Rydberg blockade on a king's graph with vacancies (24 atoms), at detuning Δ = 2

24 atoms sit on a square grid of spacing 1 (dots are empty):
  1  .  .  2  3  4
  5  6  7  8  9 10
 11 12 13  .  .  .
  . 14 15 16 17 18
 19  .  . 20 21  .
 22  .  .  . 23 24
A radius of 1.6 blockades 50 pairs. No such pair may be doubly excited. In units of half the Rabi frequency, H = −Σ σˣᵢ − Δk on the allowed configurations, where k counts excited atoms and Δ = 2. Bound the lowest energy E₀.

Bounds, including those on Hψ/ψ, ⟨k⟩ and the cliques' levels, are rounded outwards (lower ones down, upper ones up). Widths come from the printed bounds.

Keeping the blockade only inside the cliques {1,5,6}, {2,7,8}, {3,4,9,10}, {11}, {12,13,14,15}, {16,17,20,21}, {18}, {19,22}, {23,24} enlarges the space, which can only lower the energy. Each clique is then a superatom whose drive grows as √size, with lowest level −(2 + √(4 + 4×4))/2 > −3.237, −(2 + √(4 + 4×3))/2 = −3, −(2 + √(4 + 4×2))/2 > −2.733 and −(2 + √(4 + 4×1))/2 > −2.415, so E₀ ≥ −3×3.237 − 2×3 − 2×2.733 − 2×2.415 = −26.007.

Off-diagonal elements are ≤ 0, so E₀ ≥ min Hψ/ψ for any ψ > 0 (Barta). The N(k) configurations with k excitations leave at most F(k) atoms free to be excited. Take ψ = 1.04ᵏ. Then Hψ/ψ (last column) is lowest for an excited set that leaves the most free:
k | N | such a set | its free atoms | F | −k/1.04 − 2k − 1.04F ≥
0 | 1 | {} | {1…24} | 24 | −24.96
1 | 24 | {22} | {1…18,20,21,23,24} | 22 | −25.85
2 | 226 | {1,22} | {2,3,4,7…18,20,21,23,24} | 19 | −25.69
3 | 1080 | {18,22,24} | {1…16,20} | 17 | −26.57
4 | 2841 | {1,18,22,24} | {2,3,4,7…16,20} | 14 | −26.41
5 | 4214 | {1,11,18,19,24} | {2,3,4,7,8,9,10,13,15,16,20} | 11 | −26.25
6 | 3463 | {1,11,18,19,20,24} | {2,3,4,7,8,9,10,13} | 8 | −26.09
7 | 1453 | {1,11,13,18,19,20,24} | {2,3,4,9,10} | 5 | −25.94
8 | 244 | {1,2,4,11,13,18,20,24} | {19,22} | 2 | −25.78
9 | 4 | {1,2,4,11,13,18,19,20,24} | {} | 0 | −26.66
So this ψ gives E₀ ≥ −26.66. From above, ψ = 1.5ᵏ weights the rows by N×2.25ᵏ ≈ 1, 54, 1144, 12,302, 72,812, 243,000, 449,312, 424,173, 160,269, 5912. The unrounded weights give ⟨k⟩ ≥ 6.242, so E₀ ≤ −(2 + 2/1.5)⟨k⟩ ≤ −20.80.

Now let ψ be any function of k. Barta gives E₀ ≥ −26.05 if every ratio r(k) = ψ(k+1)/ψ(k) has F(k)r(k) ≤ 26.05 − 2k − k/r(k−1). Rounding each down:
  r(0) = 26.05/24 → 1.085
  r(1) = (26.05 − 2 − 1/1.085)/22 → 1.051
  r(2) = (26.05 − 4 − 2/1.051)/19 → 1.06
  r(3) = (26.05 − 6 − 3/1.06)/17 → 1.012
  r(4) = (26.05 − 8 − 4/1.012)/14 → 1.006
  r(5) = (26.05 − 10 − 5/1.006)/11 → 1.007
  r(6) = (26.05 − 12 − 6/1.007)/8 → 1.011
  r(7) = (26.05 − 14 − 7/1.011)/5 → 1.025
  r(8) = (26.05 − 16 − 8/1.025)/2 → 1.122
and finally 26.05 − 18 − 9/1.122 ≈ 0.029 ≥ 0. This is a tridiagonal eigenproblem with squared off-diagonals (k+1)F(k) = 24, 44, 57, 68, 70, 66, 56, 40, 18. Rayleigh's upper bound replaces F(k) by its mean (k+1)N(k+1)/N(k), giving 24, 2²×226/24 ≈ 37.7, 3²×1080/226 ≈ 43.0, 4²×2841/1080 ≈ 42.1, 5²×4214/2841 ≈ 37.1, 6²×3463/4214 ≈ 29.6, 7²×1453/3463 ≈ 20.6, 8²×244/1453 ≈ 10.7, 9²×4/244 ≈ 1.33.

Barta's and Rayleigh's bounds, each optimized separately, with parameters counted after symmetry and widths relative to the 4.4918 that driving provably gains below −18:
  ψ(k), from the two tridiagonal eigenvalues (9 parameters): [−26.0458, −20.8848], 115%
  a factor per excited atom (22 parameters, 0.3 s): [−24.4393, −22.4698], 44%
  × a function of k (30 parameters, 0.5 s): [−23.9499, −22.4719], 33%
  × a factor per free atom (47 parameters, 2 s): [−22.8137, −22.4877], 7.3%
  × pair factors at distance 2 in the blockade graph (89 parameters, 22 s): [−22.6824, −22.4886], 4.3%
  eigenvector (all 13,550 configurations): [−22.4919, −22.4918]

Elsewhere ψ(k) gives [−5.33, −4.80] at Δ = −4, [−14.96, −11.54] at Δ = 0 and [−180.91, −180.06] at Δ = 20. For large Δ the ends approach −9Δ − 18/Δ and −9Δ − 1.33/Δ.